Bose–Hubbard model on the Kekulé honeycomb lattice at filling 1/4

Each site of the infinite Kekulé honeycomb lattice (disjoint hexagons, joined by link bonds) holds any number of bosons, n = b†b. A site has 2 hexagon bonds and 1 link bond.
H = −Σ_hexagon K_ij − ½ Σ_link K_ij + Σ u_i, with K_ij = b_i†b_j + h.c. and u = 2n(n − 1).
Bound e, the lowest energy per site at mean density ⟨n⟩ = 1/4.

Bounds and percentage ranges are rounded outwards (lower ends down, upper ends up). Gaps and other percentages come from the printed numbers.

Anderson's bound writes H as a sum of overlapping cluster Hamiltonians h, each at least its lowest level. A chemical potential handles the density: replacing u by v = u + 2.5n shifts e by 0.625. Each h conserves N = Σ n, so small N can be diagonalized (levels at or near the minimum are rounded down, to certified floors). For the tail of large N, h is bounded by a sum of one-site floors, since ±K_ij ≤ n_i + n_j.
A hexagon bond has h = −K₁₂ + 0.4(v₁ + v₂). On |1, 1⟩, |2, 0⟩ (symmetrized) it is [2, −2; −2, 3.6]. For N = 0…2 the lowest levels are 0, −0.0001, 0.646. For whole n the floor is 0.8n² − 0.8n ≥ 0 on each end, so h ≥ 0 for all N.
A link bond has 1/2 times the h of a hexagon bond.
So e ≥ −0.625 − 0.0001 + 1/2 × (−0.0001) ≥ −0.626.

Trial states bound e from above. The best Gutzwiller product of one-site states that was found has probabilities P(0), P(1), … ≈ 0.760, 0.230, 0.010, <0.001, … with |⟨b⟩| = 0.49. From its unrounded amplitudes, on-site energy 0.0418 and hopping −0.5945 give e ≤ −0.552. Products of clusters of 2 sites, holding 1/2 of the hexagon bonds, give −0.557. Those of 4 sites, holding 2/3 of the hexagon bonds and 1/6 of the link bonds, give −0.559.

In the table, a cluster's bonds first have equal weights within a class, each with its share of its ends. Then each u, n and bond gets its own weight. The chemical potential is optimized for every entry. Sectors up to the listed N are certified one by one, on symmetric states, which hold the lowest level by Perron–Frobenius. A star is all the bonds at one site. A double star is a bond and every bond that touches it. A ball of radius 2 has the sites within two steps of one, and their bonds. An asterisk means that the tail's floor is reached, so a higher N could do better. Gaps from the reweighted bounds to −0.559 are relative to T = 0.594, the size of the hopping energy in the cluster product.
clusters | sites | N ≤ | states in the largest sector | e ≥ (equal) | e ≥ (reweighted) | gap | seconds
bonds | 2, 2 | 24 | 13 | −0.626 | −0.626 | 11% | 0.2
stars | 4 | 5 | 34 | −0.626 | −0.626 | 11% | 0.08
double stars | 6, 6 | 7 | 396 | −0.600 | −0.596 | 6.2% | 0.7
hexagons | 6, 6 | 7 | 132 | −0.596 | −0.596 | 6.2% | 0.2
balls of radius 2 | 10 | 12 | 94226 | −0.592 | −0.585* | 4.4% | 30

For the balls of radius 2, leaving the weights of n, of u or of the bonds unoptimized gives −0.589, −0.587 or −0.590. With all weights free, also making equivalent sites agree on every P(n) up to n = 4 adds nothing visible. Thus −0.585 ≤ e ≤ −0.559, and the Gutzwiller bound is too high by 1.1% to 5.6% of T.

With the hopping scaled by s, using reweighted double stars:
s | e ≥ | Gutzwiller e ≤ | its largest |⟨b⟩|
1/4 | −0.145 | −0.125 | 0.46
1/2 | −0.293 | −0.262 | 0.47
3/4 | −0.444 | −0.405 | 0.48
5/4 | −0.749 | −0.702 | 0.49
3/2 | −0.902 | −0.853 | 0.49
2 | −1.211 | −1.158 | 0.50
As e is concave in s, the true hopping energy at s = 1 is at least (−1.211 + 0.559)/1 = −0.652 and at most (−0.559 + 0.145)/0.75 = −0.552.